Moment hierarchy for the spin-1/2 Heisenberg model on a bond-depleted kagome lattice, J = (1, 1, 1)

Spins 1/2 sit on an infinite kagome lattice with 1/6 of its bonds removed. Its 2D cell has six sites (A, B, C1 to C4), and C2(1,0) is C2 shifted by (1,0) cells. Each cell's ten bonds form three symmetry classes:
class 1, J₁ = 1: A–C1, A–C2(1,0), A–C3(0,1), A–C4(1,1) (making four-arm stars)
class 2, J₂ = 1: B–C1, B–C2, B–C3, B–C4 (making four-arm stars)
class 3, J₃ = 1: C1–C2, C3–C4 (making dimers)
H = Σ J Sᵢ·Sⱼ counts each bond once, with ħ = 1. Bound the ground-state energy per site, e.

Bounds and proved ranges are rounded outwards (lower ends down, upper ends up), and a tiny safety margin can shift even round values. Gaps and percentages come from the printed numbers.

Let c₁, c₂, c₃ be the means of ⟨S·S⟩ over each class. Then e = (2/3)c₁ + (2/3)c₂ + (1/3)c₃. Adding angular momenta shows 4c₁ ≥ −3/2 on a four-arm star (A, C1, C2(1,0), C3(0,1), C4(1,1)) and 2c₂ + c₃ ≥ −3/4 on a triangle (B, C1, C2). Multiplying by 1/6 and 1/3 and summing gives e ≥ −0.5000.

Any state bounds e from above. These repeat a unit along the given cell vectors, perhaps with commuting or disjoint gates on top, so that interval arithmetic can evaluate them on the infinite lattice.
optimized unit | repeated by | e ≤
twelve unentangled spins | (2,0) (0,1) | −0.2916
twelve spins with 20 commuting gates exp(−iθSᶻSᶻ), one a bond, in local axes | (2,0) (0,1) | −0.4200
one 16-site and one 8-site cluster | (2,0) (0,2) | −0.4094
one 12-site cluster joined by two 4-site gates | (1,1) (1,−1) | −0.4374

The matrix ⟨P†Q⟩ over any list of operators is positive semidefinite in every state. A ground state averaged over symmetries keeps its energy, so entries can be equated under translations and 4 point operations, and many vanish or coincide by spin symmetries and time reversal. Optimizing over the remaining entries, or moments, is a semidefinite program, whose dual certificate is verified in interval arithmetic. Lists are centred on A, B and C1, with 1 included, and reach is the sum of an operator's sites' distances from the centre, in bonds. For example, with A, C1, C2(1,0) as sites 0 to 2, the matrix's real part, summed over components, includes
P \ Q | S₀ | S₁ | S₂ | iS₀×S₁ | iS₀×S₂
S₀ | 3/4 | c₁ | c₁ | −c₁ | −c₁
S₁ | c₁ | 3/4 | ⟨S₁·S₂⟩ | c₁ | 0
S₂ | c₁ | ⟨S₁·S₂⟩ | 3/4 | 0 | c₁
iS₀×S₁ | −c₁ | c₁ | 0 | 3/8 − (1/2)c₁ | (1/2)⟨S₁·S₂⟩
iS₀×S₂ | −c₁ | 0 | c₁ | (1/2)⟨S₁·S₂⟩ | 3/8 − (1/2)c₁

rung | operators added (how many at each centre) | moments | e ≥ | relative gap to −0.4374 | uncertified c₁, c₂, c₃ | seconds
1 | Sᵢ to reach 1 (5+5+4) | 10 | −0.8751 | 100% | −0.75, −0.38, −0.38 | <0.1
2 | Sᵢ to reach 4 (33+37+36) | 119 | −0.8751 | 100% | −0.75, −0.38, −0.37 | <0.1
3 | Sᵢ·Sⱼ on bonds to reach 4 (16+10+11) | 165 | −0.5834 | 33% | −0.50, −0.25, −0.26 | <0.1
4 | Sᵢ×Sⱼ on bonds to reach 6 (32+24+25) | 413 | −0.5073 | 16% | −0.39, −0.26, −0.23 | 0.2
5 | rank-2 SᵢSⱼ on bonds to reach 4 (16+10+11) | 413 | −0.5073 | 16% | −0.39, −0.26, −0.23 | 0.2
6 | products of spins two steps apart to reach 3 (42+36+33) | 884 | −0.4885 | 12% | −0.36, −0.24, −0.26 | 0.6
7 | three-spin products to reach 3 (56+40+36) | 1339 | −0.4736 | 8.3% | −0.36, −0.22, −0.26 | 2
8 | Sᵢ·Sⱼ on bonds to reach 6 (32+24+25); Sᵢ×Sⱼ on bonds to reach 10 (80+78+74); rank-2 SᵢSⱼ on bonds to reach 6 (32+24+25); products of spins two steps apart to reach 5 (120+84+87); three-spin products to reach 5 (72+56+64) | 4461 | −0.4695 | 7.3% | −0.36, −0.22, −0.26 | 44
Rank 2 is the symmetric traceless part of the tensor product, and pairs two steps apart get all three products. Three-spin products live on connected triples, as Sᵢ(Sⱼ·Sₖ) and Sᵢ·(Sⱼ×Sₖ). The levels of a four-arm star require 4c₁ ≥ −1.5, but rungs 1, 2, 3, 4 and 5 have −3.00, −3.00, −2.00, −1.56 and −1.56. Rung 6 has −1.44.

Starting from rung 7's −0.4736, each group of operators is either dropped or extended by one shell, and the extensions' gains were used to choose rung 8:
operators | e ≥ if dropped | next reach (how many) | moments | e ≥ if extended
Sᵢ | −0.4775 | 5 (57+53+51) | 1700 | −0.4736
Sᵢ·Sⱼ on bonds | −0.4736 | 5 (28+22+22) | 1481 | −0.4736
Sᵢ×Sⱼ on bonds | −0.4780 | 7 (44+44+43) | 1701 | −0.4731
rank-2 SᵢSⱼ on bonds | −0.4736 | 5 (28+22+22) | 1481 | −0.4736
products of spins two steps apart | −0.4757 | 4 (84+72+78) | 1992 | −0.4723
three-spin products | −0.4885 | 4 (56+56+48) | 1583 | −0.4721
Dropping three-spin products costs most, 0.0149 or 41% of that rung's gap. Of the extensions that were run, that of three-spin products gains most, 0.0015 or 4.1% of that rung's gap. Adding Sᵢ·Sⱼ on bonds gained 0.2917 at first, but none of that is lost by dropping them now.

Rung 8 raises the −0.5000 worked out above to −0.4695, with a separate certificate that isn't printed. So −0.4695 ≤ e ≤ −0.4374, which is 0.1458 to 0.1779 below the unentangled state's −0.2916. Diagonalizing 18 sites with periods (3,0) (0,1) gives an uncertified −0.4581. Minimizing and maximizing a mean under rung 7 and e ≤ −0.4374 bounds it too.
symmetry-averaged mean | rung 8, uncertified | best trial state | proved range
c₁ | −0.356 | −0.334 | −0.375 to −0.281
c₂ | −0.218 | −0.205 | −0.325 to −0.040
c₃ | −0.260 | −0.234 | −0.586 to 0.062
S·S on A–C2 (2 steps) | 0.102 | not run | −0.134 to 0.235
S·S on A–B (2 steps) | 0.096 | not run | −0.132 to 0.213
S·S on A–A(1,0) (3 steps) | −0.071 | not run | ≥ −0.410
S·S on A–C3 (3 steps) | −0.027 | not run | not run
S·S on A–C1(−1,0) (4 steps) | 0.081 | not run | not run

At other values of J₃, rung 7 and a state with commuting gates, its repeating unit and angles chosen afresh for each row, give these bounds, beside the rung's uncertified means:
J₃ | e ≥ | e ≤ | relative gap | c₁ | c₂ | c₃ | S·S on A–C2
0.25 | −0.4642 | −0.4438 | 4.6% | −0.36 | −0.36 | 0.21 | −0.15
0.5 | −0.4478 | −0.4260 | 5.1% | −0.36 | −0.33 | 0.10 | −0.06
0.75 | −0.4556 | −0.4111 | 11% | −0.36 | −0.26 | −0.17 | 0.08
1.25 | −0.5017 | −0.4468 | 12% | −0.35 | −0.15 | −0.41 | 0.15
1.5 | −0.5404 | −0.4843 | 12% | −0.34 | −0.10 | −0.51 | 0.17
2 | −0.6327 | −0.5784 | 9.4% | −0.31 | −0.05 | −0.59 | 0.18